# Finding the square that refutes an approximate density matrix: one C–N π bond and two lone pairs of the molecule N=CON

The molecule CH₄N₂O (SMILES N=CON, with its heavy atoms numbered from the left). Bond lengths in Å: N1–C 1.24. We keep 6 electrons in 4 delocalized RHF/6-31G* orbitals, named by their main parts, and freeze the other 26. Filled in the mean field: 1 = p(O) + π(N1–C), 2 = sp(N1), 3 = p(O) − π(N1–C). Empty: 4 = π*(N1–C).

H = Σ h_pq E_pq + ½ Σ (pq|rs) (E_pq E_rs − δ_qr E_ps), where E_pq = a†_p↑ a_q↑ + a†_p↓ a_q↓. It is defined by these rounded integrals, in units of 10 millihartree, with h_pq = h_qp and (pq|rs) = (qp|rs) = (rs|pq). Any others are zero.
h11 = −232, h22 = −262, h33 = −239, h44 = −208, h13 = 10, h14 = −5, h34 = 19
(11|11) = 59, (11|22) = 25, (11|33) = 37, (11|44) = 37, (22|22) = 73, (22|33) = 46, (22|44) = 45, (33|33) = 46, (33|44) = 46, (44|44) = 53
(13|13) = 11, (14|14) = 6, (23|23) = 4, (24|24) = 4, (34|34) = 13
(11|13) = 13, (11|14) = 4, (11|34) = 9, (22|13) = −10, (22|14) = 2, (22|34) = −15, (33|13) = −4, (33|14) = 1, (33|34) = −5, (44|13) = −7, (44|14) = −4, (44|34) = −1
(12|23) = −1, (12|24) = 1, (13|14) = 4, (13|34) = 5, (14|34) = −4, (23|24) = −3

Proved bounds are rounded outwards. Means, estimates and other approximate numbers below are rounded one at a time, so a list of them can miss its exact total in the last digit, and one that shows as zero may just be small.

Several common approximations to the lowest energy E of 6 electrons aren't the energy of any state, so they can fall below E. When one does, its one- and two-electron density matrices must give a negative mean to some operator that is really nonnegative. The aim is to find a simple one, a square |A|² = A†A, since the same squares are what a rigorous lower bound would need.

## A trial state

H is small enough to diagonalize numerically, so we use the ground state and its energy to choose a short trial state, allowing up to six configurations and 20 determinants in all. For an upper bound, mix these configurations, where |↑2↓2⟩ means a†_1↑ a†_2↑ a†_2↓ a†_3↓ a†_4↑ a†_4↓ acting on the vacuum, and so on:
φ1 = |2220⟩
φ2 = |2202⟩
φ3 = |↑2↓2⟩ − |↓2↑2⟩
φ4 = |0222⟩
φ5 = |2022⟩
The determinant |2220⟩ has the energy −2·232 − 2·262 − 2·239 + 59 + 73 + 46 + 4·25 + 4·37 + 4·46 − 2·11 − 2·4 = −886. By the Slater–Condon rules, the lower triangle of ⟨φi|H + 886|φj⟩ is
φ1: 0
φ2: 13, 75
φ3: 8, −12, 212
φ4: 6, 11, −46, 146
φ5: 4, 4, 2, 0, 106
Take ψ = 100 φ1 − 17 φ2 − 6 φ3 − 4 φ4 − 3 φ5. Then ⟨ψ|H + 886|ψ⟩ = −31083 and ⟨ψ|ψ⟩ = 10386, so E ≤ −886 − 31083/10386 ≤ −888.99.

## Three approximations

For each excited configuration φk, let v be its matrix element with φ1, d its diagonal element in the matrix above, and s = ⟨φk|φk⟩. Second-order (Epstein–Nesbet) perturbation theory gives it the amplitude −v/d and lowers the energy by v²/d. Treating the excitations as independent solves each 2 × 2 problem with φ1 exactly, which lowers the energy by √((d/2s)² + v²/s) − d/2s. The coupled electron pair approximation CEPA(0) keeps the couplings between the excitations, and solves Σ_l K_kl t_l = −v_k, with K the excited configurations' block of the matrix above. Each excitation then lowers the energy by −v t. We confine all three methods to these configurations, which we picked from the single and double excitations of φ1 in the ground state.

| configuration | v | d | s | second order | independent | CEPA(0) t | −v t |
| --- | --- | --- | --- | --- | --- | --- | --- |
| φ2 | 13 | 75 | 1 | 2.25 | 2.19 | −0.174 | 2.26 |
| φ3 | 8 | 212 | 2 | 0.30 | 0.30 | −0.057 | 0.46 |
| φ4 | 6 | 146 | 1 | 0.25 | 0.25 | −0.046 | 0.28 |
| φ5 | 4 | 106 | 1 | 0.15 | 0.15 | −0.030 | 0.12 |

The energies are about −888.95 from second-order perturbation theory, −888.89 from independent excitations and −889.12 from CEPA(0). Diagonalizing gives E ≈ −889.02 (computed, not proved), so one of them is too low. Consider CEPA(0).

## Its density matrices

The linear equations make ⟨u|H − E₁|u⟩ stationary, for u = φ1 + Σ t φ and E₁ the energy of φ1, and its value is then Σ v t. So the method's energy is Σ w ⟨u|H|u⟩ for these unnormalized vectors u and weights w, with the amplitudes rounded:
u1 = φ1 − 0.174 φ2 − 0.057 φ3 − 0.046 φ4 − 0.03 φ5, with w = 1
u2 = φ1, with w = −0.03979
The last weight makes Σ w ⟨u|u⟩ = 1. With these rounded amplitudes, taking the means of all one- and two-electron operators by the same rule gives the energy −889.12 and the occupations (1.989, 1.998, 1.933, 0.080), after rounding. Only φ1 has a negative weight. So a square can be negative only if it is smaller on u1 than on φ1, for their lengths.

## The search

Let P_pp = a_p↓ a_p↑ and P_pq = a_q↓ a_p↑ + a_p↓ a_q↑ remove singlet pairs, let R_pq = (√2 a_q↑ a_p↑, a_q↓ a_p↑ + a_q↑ a_p↓, √2 a_q↓ a_p↓) remove a triplet pair, and let S_pq = ½ a_p† σ a_q, with σ the Pauli matrices. Write P12 for P_pq with p = 1 and q = 2, and so on, and sum a vector's square over its components. Squares of the P and R make up the D condition, those of their adjoints the Q condition, and those of the E and S the G condition. In each of the six types P, R, P†, R†, E and S, start from an operator A that annihilates φ1, and an operator B that takes φ1, or another configuration, to the same place as A takes an excited configuration. The mean of |A + cB|² is least at c = −⟨A†B⟩/⟨B†B⟩, where it is ⟨A†A⟩ − ⟨A†B⟩²/⟨B†B⟩. To find such pairs, compute these means for every A that annihilates φ1 and every B of its type that doesn't, apart from the E_pp and S_pp.

Of the 18 pairs with |⟨A†B⟩| > 0.02 and ⟨B†B⟩ > 0.1, the table has the eight with the largest ⟨A†B⟩²/⟨B†B⟩, taking at most two of each type.

| A | B | ⟨A†A⟩ | ⟨A†B⟩ | ⟨B†B⟩ | least mean |
| --- | --- | --- | --- | --- | --- |
| P44 | P13 | 0.0398 | 0.1140 | 1.9352 | 0.0331 |
| P44 | P33 | 0.0398 | −0.1740 | 0.9632 | 0.0084 |
| P13† | P44† | 0.0130 | 0.1140 | 0.9602 | −0.0005 |
| P33† | P44† | 0.03028 | −0.17400 | 0.96021 | −0.0013 |
| E14 | E43 | 0.01073 | 0.11400 | 1.92042 | 0.0040 |
| E34 | E43 | 0.06705 | −0.34800 | 1.92042 | 0.0040 |
| S14 | S43 | 0.00805 | −0.08550 | 1.44032 | 0.0030 |
| S34 | S43 | 0.0503 | 0.2610 | 1.4403 | 0.0030 |

An operator can take part in several excitations, and then it needs a partner for each. So in each type, take up to ten operators from the leading pairs, and try every set of two to four of them that has an A and a B and is connected by means above 0.02 in size. The best set is the one whose matrix of means ⟨X†Y⟩ has the lowest eigenvalue, after a penalty for each extra operator. Of the 48 sets tried, here is the best in each type, unless it has only two operators, with the lower triangle of its matrix of means.

For removing a singlet pair:
P44: 0.0398
P11: −0.0460, 0.9914
P33: −0.1740, 0.0080, 0.9632
P13: 0.1140, 0.0198, 0.0052, 1.9352
Before rounding, its lowest eigenvalue is about −0.0006.

For adding a singlet pair:
P33†: 0.0303
P13†: −0.0198, 0.0130
P44†: −0.1740, 0.1140, 0.9602
Before rounding, its lowest eigenvalue is about −0.0017.

For moving an electron:
E34: 0.0670
E41: 0.1140, 1.9204
E43: −0.3480, 0.0000, 1.9204
Before rounding, its lowest eigenvalue is about −0.0027.

For moving an electron with a spin matrix:
S34: 0.0503
S41: −0.0855, 1.4403
S43: 0.2610, 0.0000, 1.4403
Before rounding, its lowest eigenvalue is about −0.0020.

## A negative square

Among the best sets of each type, the most negative eigenvalue is about −0.0027, and comes from moving an electron. Rounding its eigenvector gives the square
|E34 − 0.06 E41 + 0.18 E43|²
Its matrix elements ⟨u|·|u⟩ in u1 and u2 are about 0.00009 and 0.07200. With their weights these add up to about −0.00277, and exact arithmetic confirms that the sum is negative. In ψ, which is a real state, the same square has the mean 0.00019.

## Result

So it is proved that no state, pure or mixed, has these density matrices: they break the G condition. The lowest eigenvalues of the whole D, Q and G matrices, in these operators, are about −0.0014, −0.0018 and −0.0030. Imposing all three conditions and minimizing gives a lower bound of about −889.02 (computed, not proved), which rules out the approximate energy too, by 0.10.

# The same method for one C–O π bond and two lone pairs of acrolein with the three bonds at C3 each 32° out of plane

Acrolein (C₃H₄O, SMILES C=CC=O, with its heavy atoms numbered from the left), with the three bonds at C3 each 32° out of plane. Bond lengths in Å: C3–O 1.20. We keep 6 electrons in 4 localized RHF/6-31G orbitals, and freeze the other 24. Filled in the mean field: 1 = sp(O), 2 = π(C3–O), 3 = p(O). Empty: 4 = π*(C3–O).

H = Σ h_pq E_pq + ½ Σ (pq|rs) (E_pq E_rs − δ_qr E_ps), where E_pq = a†_p↑ a_q↑ + a†_p↓ a_q↓. It is defined by these rounded integrals, in units of 10 millihartree, with h_pq = h_qp and (pq|rs) = (qp|rs) = (rs|pq). Any others are zero.
h11 = −413, h22 = −316, h33 = −376, h44 = −273, h12 = 2, h14 = 1, h24 = 77, h34 = −2
(11|11) = 88, (11|22) = 53, (11|33) = 74, (11|44) = 52, (22|22) = 53, (22|33) = 54, (22|44) = 54, (33|33) = 79, (33|44) = 52, (44|44) = 57
(12|12) = 6, (13|13) = 11, (14|14) = 6, (23|23) = 2, (24|24) = 18, (34|34) = 2
(11|24) = −21, (11|34) = 1, (22|24) = −6, (33|24) = −18, (33|34) = 1, (44|14) = −1, (44|24) = −1
(12|14) = −6, (23|34) = −2

Several common approximations to the lowest energy E of 6 electrons aren't the energy of any state, so they can fall below E.

## A trial state

H is small enough to diagonalize numerically, so we use the ground state and its energy to choose a short trial state, allowing up to six configurations and 20 determinants in all. For an upper bound, mix these configurations, where |22↑↓⟩ means a†_1↑ a†_1↓ a†_2↑ a†_2↓ a†_3↑ a†_4↓ acting on the vacuum, and so on:
φ1 = |2220⟩
φ2 = |2022⟩
φ3 = |0222⟩
φ4 = |22↑↓⟩ − |22↓↑⟩
φ5 = |↑22↓⟩ − |↓22↑⟩
The determinant |2220⟩ has the energy −2·413 − 2·316 − 2·376 + 88 + 53 + 79 + 4·53 + 4·74 + 4·54 − 2·6 − 2·11 − 2·2 = −1304. By the Slater–Condon rules, the lower triangle of ⟨φi|H + 1304|φj⟩ is
φ1: 0
φ2: 18, 78
φ3: 6, 6, 159
φ4: 2, 0, 0, 46
φ5: 2, 0, 0, 0, 130
Take ψ = 100 φ1 − 22 φ2 − 3 φ3 − 4 φ4 − φ5. Then ⟨ψ|H + 1304|ψ⟩ = −43959 and ⟨ψ|ψ⟩ = 10527, so E ≤ −1304 − 43959/10527 ≤ −1308.17.

## Three approximations

| configuration | v | d | s | second order | independent | CEPA(0) t | −v t |
| --- | --- | --- | --- | --- | --- | --- | --- |
| φ2 | 18 | 78 | 1 | 4.154 | 3.953 | −0.22853 | 4.114 |
| φ3 | 6 | 159 | 1 | 0.226 | 0.226 | −0.0291 | 0.175 |
| φ4 | 2 | 46 | 2 | 0.087 | 0.087 | −0.0435 | 0.087 |
| φ5 | 2 | 130 | 2 | 0.031 | 0.031 | −0.0154 | 0.031 |

The energies are about −1308.50 from second-order perturbation theory, −1308.30 from independent excitations and −1308.41 from CEPA(0). Diagonalizing gives E ≈ −1308.22 (computed, not proved), so all three are too low. Consider second-order perturbation theory.

## Its density matrices

For u = φ1 + t φk, and E₁ the energy of φ1, ⟨u|H − E₁|u⟩ is 2tv + t²d, which is −v²/d at t = −v/d. So the method's energy is Σ w ⟨u|H|u⟩ for these unnormalized vectors u and weights w, with the amplitudes rounded:
u1 = φ1 − 0.231 φ2, with w = 1
u2 = φ1 − 0.038 φ3, with w = 1
u3 = φ1 − 0.043 φ4, with w = 1
u4 = φ1 − 0.015 φ5, with w = 1
u5 = φ1, with w = −3.058953
With these rounded amplitudes, taking the means of all one- and two-electron operators by the same rule gives the energy −1308.50 and the occupations (1.997, 1.893, 1.996, 0.114), after rounding. Only φ1 has a negative weight. So a square can be negative only if it is smaller on the other vectors, taken together, than on φ1, for their lengths.

## The search

Of the 28 pairs with |⟨A†B⟩| > 0.02 and ⟨B†B⟩ > 0.1, the table has the eight with the largest ⟨A†B⟩²/⟨B†B⟩, taking at most two of each type.

| A | B | ⟨A†A⟩ | ⟨A†B⟩ | ⟨B†B⟩ | least mean |
| --- | --- | --- | --- | --- | --- |
| P34 | P33 | 0.11746 | −0.08600 | 0.99630 | 0.1100 |
| P44 | P22 | 0.0548 | −0.2310 | 0.9466 | −0.0016 |
| R14 | R13 | 0.33126 | −0.25800 | 5.97889 | 0.3201 |
| R24 | R23 | 0.0211 | −0.2580 | 5.6687 | 0.0094 |
| P22† | P44† | 0.0534 | −0.2310 | 0.9410 | −0.0033 |
| P34† | P44† | 0.0074 | 0.0860 | 0.9410 | −0.0005 |
| E24 | E42 | 0.10672 | −0.46200 | 1.88624 | −0.0064 |
| S24 | S42 | 0.08004 | 0.34650 | 1.41468 | −0.0048 |

Of the 60 sets tried, here is the best in each type, unless it has only two operators, with the lower triangle of its matrix of means.

For removing a singlet pair:
P44: 0.0548
P11: −0.0380, 0.9981
P22: −0.2310, 0.0000, 0.9466
Before rounding, its lowest eigenvalue is about −0.0028.

For adding a singlet pair:
P22†: 0.0534
P34†: 0.0000, 0.0074
P44†: −0.2310, 0.0860, 0.9410
Before rounding, its lowest eigenvalue is about −0.0218.

For moving an electron:
E24: 0.1067
E32: 0.0000, 0.0037
E42: −0.4620, 0.0860, 1.8862
Before rounding, its lowest eigenvalue is about −0.0236.

For moving an electron with a spin matrix:
S24: 0.0800
S32: 0.0000, 0.0028
S42: 0.3465, 0.0645, 1.4147
Before rounding, its lowest eigenvalue is about −0.0177.

## A negative square

Among the best sets of each type, the most negative eigenvalue is about −0.0236, and comes from moving an electron. Rounding its eigenvector gives the square
|E24 − 0.89 E32 + 0.28 E42|²
Its matrix elements ⟨u|·|u⟩ in u1, u2, u3, u4 and u5 are about 0.004802, 0.156800, 0.117157, 0.156835 and 0.156800. With their weights these add up to about −0.04405, and exact arithmetic confirms that the sum is negative. In ψ, which is a real state, the same square has the mean 0.00138.

## Result

So it is proved that no state, pure or mixed, has these density matrices: they break the G condition. The lowest eigenvalues of the whole D, Q and G matrices, in these operators, are about −0.0028, −0.0267 and −0.0249. Imposing all three conditions and minimizing gives a lower bound of about −1308.22 (computed, not proved), which rules out the approximate energy too, by 0.28.

# The same method for 6 electrons in 5 orbitals of the nitrate ion with the three bonds at N in one plane

The nitrate ion (NO₃⁻, SMILES O=[N+]([O-])[O-], with its heavy atoms numbered from the left), with the three bonds at N in one plane. Bond lengths in Å: O1–N, N–O3, N–O4 1.24. We keep 6 electrons in 5 delocalized RHF/6-31G* orbitals, named by their main parts, and freeze the other 26. Filled in the mean field: 1 = σ(O1–N), 2 = π(O1–N) + π(N–O4), 3 = π(O1–N) − π(N–O4). Empty: 4 = p(O1) − p(N) + p(O3) + p(O4), 5 = σ*(O1–N).

H = Σ h_pq E_pq + ½ Σ (pq|rs) (E_pq E_rs − δ_qr E_ps), where E_pq = a†_p↑ a_q↑ + a†_p↓ a_q↓. It is defined by these rounded integrals, in units of 5 millihartree, with h_pq = h_qp and (pq|rs) = (qp|rs) = (rs|pq). Any others are zero.
h11 = −766, h22 = −524, h33 = −476, h44 = −436, h55 = −474, h15 = −13, h23 = −50, h24 = 19, h34 = −31
(11|11) = 182, (11|22) = 104, (11|33) = 94, (11|44) = 107, (11|55) = 159, (22|22) = 94, (22|33) = 92, (22|44) = 93, (22|55) = 101, (33|33) = 100, (33|44) = 82, (33|55) = 94, (44|44) = 107, (44|55) = 106, (55|55) = 153
(12|12) = 8, (13|13) = 5, (14|14) = 5, (15|15) = 40, (23|23) = 36, (24|24) = 21, (25|25) = 4, (34|34) = 18, (35|35) = 3, (45|45) = 6
(11|23) = 28, (11|24) = −11, (11|34) = 16, (22|15) = −2, (22|24) = −1, (33|15) = 10, (33|24) = 13, (44|15) = −15, (44|24) = −16, (55|15) = 4, (55|23) = 26, (55|24) = −8, (55|34) = 17
(12|13) = 6, (12|14) = −3, (12|35) = 3, (12|45) = 6, (13|25) = 2, (13|35) = 3, (13|45) = 4, (14|25) = 4, (14|35) = 2, (14|45) = −4, (15|23) = 16, (15|24) = 18, (15|34) = 12, (23|34) = 25, (25|35) = 3, (25|45) = −1, (35|45) = 2

Several common approximations to the lowest energy E of 6 electrons aren't the energy of any state, so they can fall below E.

## A trial state

H is small enough to diagonalize numerically, so we use the ground state and its energy to choose a short trial state, allowing up to six configurations and 20 determinants in all. For an upper bound, mix these configurations, where |↑↓2↑↓⟩ means a†_1↑ a†_2↓ a†_3↑ a†_3↓ a†_4↑ a†_5↓ acting on the vacuum, and so on:
φ1 = |22200⟩
φ2 = |02202⟩
φ3 = |↑↑2↓↓⟩ − 2|↑↓2↑↓⟩ + |↑↓2↓↑⟩ + |↓↑2↑↓⟩ − 2|↓↑2↓↑⟩ + |↓↓2↑↑⟩
φ4 = |20220⟩
φ5 = |22020⟩
φ6 = |↑2↑↓↓⟩ − 2|↑2↓↑↓⟩ + |↑2↓↓↑⟩ + |↓2↑↑↓⟩ − 2|↓2↑↓↑⟩ + |↓2↓↑↑⟩
The determinant |22200⟩ has the energy −2·766 − 2·524 − 2·476 + 182 + 94 + 100 + 4·104 + 4·94 + 4·92 − 2·8 − 2·5 − 2·36 = −2094. By the Slater–Condon rules, the lower triangle of ⟨φi|H + 2094|φj⟩ is
φ1: 0
φ2: 40, 555
φ3: 108, 72, 4830
φ4: 21, 0, 72, 203
φ5: 18, 0, 0, 36, 173
φ6: 72, 48, 60, 0, 48, 4410
Take ψ = 200 φ1 − 13 φ2 − 4 φ3 − 16 φ4 − 16 φ5 − 3 φ6. Then ⟨ψ|H + 2094|ψ⟩ = −364851 and ⟨ψ|ψ⟩ = 40981, so E ≤ −2094 − 364851/40981 ≤ −2102.90.

## Three approximations

| configuration | v | d | s | second order | independent | CEPA(0) t | −v t |
| --- | --- | --- | --- | --- | --- | --- | --- |
| φ2 | 40 | 555 | 1 | 2.883 | 2.868 | −0.06824 | 2.730 |
| φ3 | 108 | 4830 | 12 | 2.415 | 2.401 | −0.019947 | 2.154 |
| φ4 | 21 | 203 | 1 | 2.172 | 2.150 | −0.081644 | 1.715 |
| φ5 | 18 | 173 | 1 | 1.873 | 1.853 | −0.08306 | 1.495 |
| φ6 | 72 | 4410 | 12 | 1.176 | 1.172 | −0.0144 | 1.037 |

The energies are about −2104.52 from second-order perturbation theory, −2104.44 from independent excitations and −2103.13 from CEPA(0). Diagonalizing gives E ≈ −2104.04 (computed, not proved), so two of them are too low. Consider second-order perturbation theory.

## Its density matrices

For u = φ1 + t φk, and E₁ the energy of φ1, ⟨u|H − E₁|u⟩ is 2tv + t²d, which is −v²/d at t = −v/d. So the method's energy is Σ w ⟨u|H|u⟩ for these unnormalized vectors u and weights w, with the amplitudes rounded:
u1 = φ1 − 0.072 φ2, with w = 1
u2 = φ1 − 0.022 φ3, with w = 1
u3 = φ1 − 0.103 φ4, with w = 1
u4 = φ1 − 0.104 φ5, with w = 1
u5 = φ1 − 0.016 φ6, with w = 1
u6 = φ1, with w = −4.035489
With these rounded amplitudes, taking the means of all one- and two-electron operators by the same rule gives the energy −2104.52 and the occupations (1.981, 1.973, 1.975, 0.052, 0.019), after rounding. Only φ1 has a negative weight. So a square can be negative only if it is smaller on the other vectors, taken together, than on φ1, for their lengths.

## The search

Of the 32 pairs with |⟨A†B⟩| > 0.02 and ⟨B†B⟩ > 0.1, the table has the eight with the largest ⟨A†B⟩²/⟨B†B⟩, taking at most two of each type.

| A | B | ⟨A†A⟩ | ⟨A†B⟩ | ⟨B†B⟩ | least mean |
| --- | --- | --- | --- | --- | --- |
| P44 | P22 | 0.0214 | −0.1030 | 0.9836 | 0.0106 |
| P44 | P33 | 0.02142 | −0.10400 | 0.98611 | 0.0105 |
| P22† | P44† | 0.0106 | −0.1030 | 0.9697 | −0.0003 |
| P33† | P44† | 0.01082 | −0.10400 | 0.96969 | −0.0003 |
| E24 | E42 | 0.0299 | −0.2060 | 1.9512 | 0.0082 |
| E34 | E43 | 0.02624 | −0.20800 | 1.94981 | 0.0041 |
| S24 | S42 | 0.01664 | 0.15450 | 1.45757 | 0.0003 |
| S34 | S43 | 0.0166 | 0.1560 | 1.4593 | −0.0001 |

Of the 76 sets tried, here is the best in each type, unless it has only two operators, with the lower triangle of its matrix of means.

For removing a singlet pair:
P44: 0.0214
P22: −0.1030, 0.9836
P33: −0.1040, 0.0000, 0.9861
Before rounding, its lowest eigenvalue is about −0.0003.

For removing a triplet pair:
R45: 0.0044
R12: 0.1320, 5.8641
R13: 0.0960, 0.0000, 5.8697
Before rounding, its lowest eigenvalue is about −0.0001.

For adding a singlet pair:
P22†: 0.0106
P33†: 0.0000, 0.0108
P44†: −0.1030, −0.1040, 0.9697
Before rounding, its lowest eigenvalue is about −0.0111.

For adding a triplet pair:
R12†: 0.0029
R13†: 0.0000, 0.0015
R45†: 0.1320, 0.0960, 5.7915
Before rounding, its lowest eigenvalue is about −0.0023.

For moving an electron:
E15: 0.0237
E24: 0.0000, 0.0299
E42: −0.1320, −0.2060, 1.9512
E51: −0.1440, −0.1320, 0.0000, 1.9852
Before rounding, its lowest eigenvalue is about −0.0213.

For moving an electron with a spin matrix:
S15: 0.0089
S24: 0.0000, 0.0166
S42: 0.0330, 0.1545, 1.4576
S51: 0.1080, 0.0330, 0.0000, 1.4800
Before rounding, its lowest eigenvalue is about −0.0059.

## A negative square

Among the best sets of each type, the most negative eigenvalue is about −0.0213, and comes from moving an electron. Rounding its eigenvector gives the square
|0.9 E15 + E24 + 0.16 E42 + 0.13 E51|²
Its matrix elements ⟨u|·|u⟩ in u1, u2, u3, u4, u5 and u6 are about 0.05997, 0.02880, 0.04066, 0.08537, 0.08889 and 0.08500. With their weights these add up to about −0.03933, and exact arithmetic confirms that the sum is negative. In ψ, which is a real state, the same square has the mean 0.00655.

## Result

So it is proved that no state, pure or mixed, has these density matrices: they break the G condition. The lowest eigenvalues of the whole D, Q and G matrices, in these operators, are about −0.0003, −0.0111 and −0.0320. Imposing all three conditions and minimizing gives a lower bound of about −2104.37 (computed, not proved), which rules out the approximate energy too, by 0.15.

# The same method for 6 electrons in 5 orbitals of the nitrate ion with the three bonds at N each 24° out of plane

The nitrate ion (NO₃⁻, SMILES O=[N+]([O-])[O-], with its heavy atoms numbered from the left), with the three bonds at N each 24° out of plane. Bond lengths in Å: O1–N, N–O3, N–O4 1.23. We keep 6 electrons in 5 delocalized RHF/6-31G* orbitals, named by their main parts, and freeze the other 26. Filled in the mean field: 1 = σ(O1–N), 2 = π(O1–N) + π(N–O4), 3 = π(O1–N) − π(N–O4). Empty: 4 = [sp(O1) + py(N) + sp(O3) + sp(O4)] − σ*(O1–N), 5 = [sp(O1) + py(N) + sp(O3) + sp(O4)] + σ*(O1–N). Only the repulsion integrals that round to at least 30 millihartree in size are kept, and the mean field of the others is included in h.

H = Σ h_pq E_pq + ½ Σ (pq|rs) (E_pq E_rs − δ_qr E_ps), where E_pq = a†_p↑ a_q↑ + a†_p↓ a_q↓. It is defined by these rounded integrals, in units of 5 millihartree, with h_pq = h_qp and (pq|rs) = (qp|rs) = (rs|pq). Any others are zero.
h11 = −765, h22 = −538, h33 = −481, h44 = −448, h55 = −475, h14 = 13, h15 = −20, h23 = −44, h24 = −13, h25 = −6, h34 = 26, h35 = 8, h45 = 12
(11|11) = 180, (11|22) = 106, (11|33) = 97, (11|44) = 112, (11|55) = 156, (22|22) = 97, (22|33) = 93, (22|44) = 96, (22|55) = 102, (33|33) = 103, (33|44) = 85, (33|55) = 95, (44|44) = 107, (44|55) = 110, (55|55) = 148
(12|12) = 10, (13|13) = 6, (14|14) = 7, (15|15) = 36, (23|23) = 32, (24|24) = 21, (34|34) = 17, (45|45) = 10
(11|14) = −6, (11|23) = 25, (11|24) = 10, (11|34) = −13, (11|35) = −7, (11|45) = −10, (33|15) = 10, (33|24) = −14, (44|15) = −11, (44|24) = 13, (55|14) = −6, (55|23) = 21, (55|24) = 8, (55|34) = −12, (55|45) = −6
(12|13) = 7, (12|15) = −6, (12|24) = 6, (13|15) = −6, (14|15) = −7, (15|23) = 14, (15|24) = −17, (15|34) = −12, (15|45) = −9, (23|34) = −22, (23|45) = −9, (34|45) = 6

Several common approximations to the lowest energy E of 6 electrons aren't the energy of any state, so they can fall below E.

## A trial state

H is small enough to diagonalize numerically, so we use the ground state and its energy to choose a short trial state, allowing up to six configurations and 20 determinants in all. For an upper bound, mix these configurations, where |↑↑2↓↓⟩ means a†_1↑ a†_2↑ a†_3↑ a†_3↓ a†_4↓ a†_5↓ acting on the vacuum, and so on:
φ1 = |22200⟩
φ2 = |↑↑2↓↓⟩ − |↑↓2↑↓⟩ − |↓↑2↓↑⟩ + |↓↓2↑↑⟩
φ3 = |02202⟩
φ4 = |22020⟩
φ5 = |20220⟩
φ6 = |↑2↑↓↓⟩ − |↑2↓↑↓⟩ − |↓2↑↓↑⟩ + |↓2↓↑↑⟩
The determinant |22200⟩ has the energy −2·765 − 2·538 − 2·481 + 180 + 97 + 103 + 4·106 + 4·97 + 4·93 − 2·10 − 2·6 − 2·32 = −2100. By the Slater–Condon rules, the lower triangle of ⟨φi|H + 2100|φj⟩ is
φ1: 0
φ2: −68, 1702
φ3: 36, −68, 556
φ4: 17, 0, 0, 162
φ5: 21, −68, 0, 32, 218
φ6: −48, 6, −48, −48, 0, 1518
Take ψ = 200 φ1 + 7 φ2 − 11 φ3 − 16 φ4 − 14 φ5 + 5 φ6. Then ⟨ψ|H + 2100|ψ⟩ = −346860 and ⟨ψ|ψ⟩ = 40869, so E ≤ −2100 − 346860/40869 ≤ −2108.48.

## Three approximations

| configuration | v | d | s | second order | independent | CEPA(0) t | −v t |
| --- | --- | --- | --- | --- | --- | --- | --- |
| φ2 | −68 | 1702 | 4 | 2.717 | 2.700 | 0.0346 | 2.353 |
| φ3 | 36 | 556 | 1 | 2.331 | 2.321 | −0.0582 | 2.095 |
| φ4 | 17 | 162 | 1 | 1.784 | 1.765 | −0.0824 | 1.401 |
| φ5 | 21 | 218 | 1 | 2.023 | 2.005 | −0.07344 | 1.542 |
| φ6 | −48 | 1518 | 4 | 1.518 | 1.512 | 0.02704 | 1.298 |

The energies are about −2110.37 from second-order perturbation theory, −2110.30 from independent excitations and −2108.69 from CEPA(0). Diagonalizing gives E ≈ −2109.43 (computed, not proved), so two of them are too low. Consider second-order perturbation theory.

## Its density matrices

For u = φ1 + t φk, and E₁ the energy of φ1, ⟨u|H − E₁|u⟩ is 2tv + t²d, which is −v²/d at t = −v/d. So the method's energy is Σ w ⟨u|H|u⟩ for these unnormalized vectors u and weights w, with the amplitudes rounded:
u1 = φ1 + 0.04 φ2, with w = 1
u2 = φ1 − 0.065 φ3, with w = 1
u3 = φ1 − 0.105 φ4, with w = 1
u4 = φ1 − 0.096 φ5, with w = 1
u5 = φ1 + 0.032 φ6, with w = 1
u6 = φ1, with w = −4.034962
With these rounded amplitudes, taking the means of all one- and two-electron operators by the same rule gives the energy −2110.37 and the occupations (1.981, 1.975, 1.974, 0.051, 0.019), after rounding. Only φ1 has a negative weight. So a square can be negative only if it is smaller on the other vectors, taken together, than on φ1, for their lengths.

## The search

Of the 32 pairs with |⟨A†B⟩| > 0.02 and ⟨B†B⟩ > 0.1, the table has the eight with the largest ⟨A†B⟩²/⟨B†B⟩, taking at most two of each type.

| A | B | ⟨A†A⟩ | ⟨A†B⟩ | ⟨B†B⟩ | least mean |
| --- | --- | --- | --- | --- | --- |
| P44 | P33 | 0.0202 | −0.1050 | 0.9849 | 0.0090 |
| R45 | R12 | 0.0157 | −0.2400 | 5.8783 | 0.0059 |
| P33† | P44† | 0.011025 | −0.105000 | 0.969263 | −0.0003 |
| R12† | R45† | 0.0096 | −0.2400 | 5.8060 | −0.0003 |
| E24 | E42 | 0.03123 | −0.19200 | 1.95542 | 0.0124 |
| E34 | E43 | 0.03024 | −0.21000 | 1.95312 | 0.0077 |
| S24 | S42 | 0.0138 | 0.1440 | 1.4570 | −0.0004 |
| S34 | S43 | 0.0165 | 0.1575 | 1.4587 | −0.0005 |

Of the 54 sets tried, here is the best in each type, unless it has only two operators, with the lower triangle of its matrix of means.

For removing a singlet pair:
P44: 0.0202
P22: −0.0960, 0.9844
P33: −0.1050, 0.0000, 0.9849
Before rounding, its lowest eigenvalue is about −0.0003.

For removing a triplet pair:
R45: 0.0157
R12: −0.2400, 5.8783
R13: −0.1920, 0.0000, 5.8709
Before rounding, its lowest eigenvalue is about −0.0003.

For adding a singlet pair:
P22†: 0.0092
P33†: 0.0000, 0.0110
P44†: −0.0960, −0.1050, 0.9693
Before rounding, its lowest eigenvalue is about −0.0105.

For adding a triplet pair:
R12†: 0.0096
R13†: 0.0000, 0.0061
R45†: −0.2400, −0.1920, 5.8060
Before rounding, its lowest eigenvalue is about −0.0082.

For moving an electron:
E15: 0.0294
E24: 0.0000, 0.0312
E42: 0.1600, −0.1920, 1.9554
E51: −0.1300, 0.1600, 0.0000, 1.9916
Before rounding, its lowest eigenvalue is about −0.0222.

## A negative square

Among the best sets of each type, the most negative eigenvalue is about −0.0222, and comes from moving an electron. Rounding its eigenvector gives the square
|−0.85 E15 + E24 + 0.17 E42 − 0.13 E51|²
Its matrix elements ⟨u|·|u⟩ in u1, u2, u3, u4, u5 and u6 are about 0.02639, 0.06922, 0.09197, 0.04506, 0.09778 and 0.09160. With their weights these add up to about −0.03918, and exact arithmetic confirms that the sum is negative. In ψ, which is a real state, the same square has the mean 0.00898.

## Result

So it is proved that no state, pure or mixed, has these density matrices: they break the G condition. The lowest eigenvalues of the whole D, Q and G matrices, in these operators, are about −0.0003, −0.0105 and −0.0389. Imposing all three conditions and minimizing gives a lower bound of about −2109.71 (computed, not proved), which rules out the approximate energy too, by 0.66.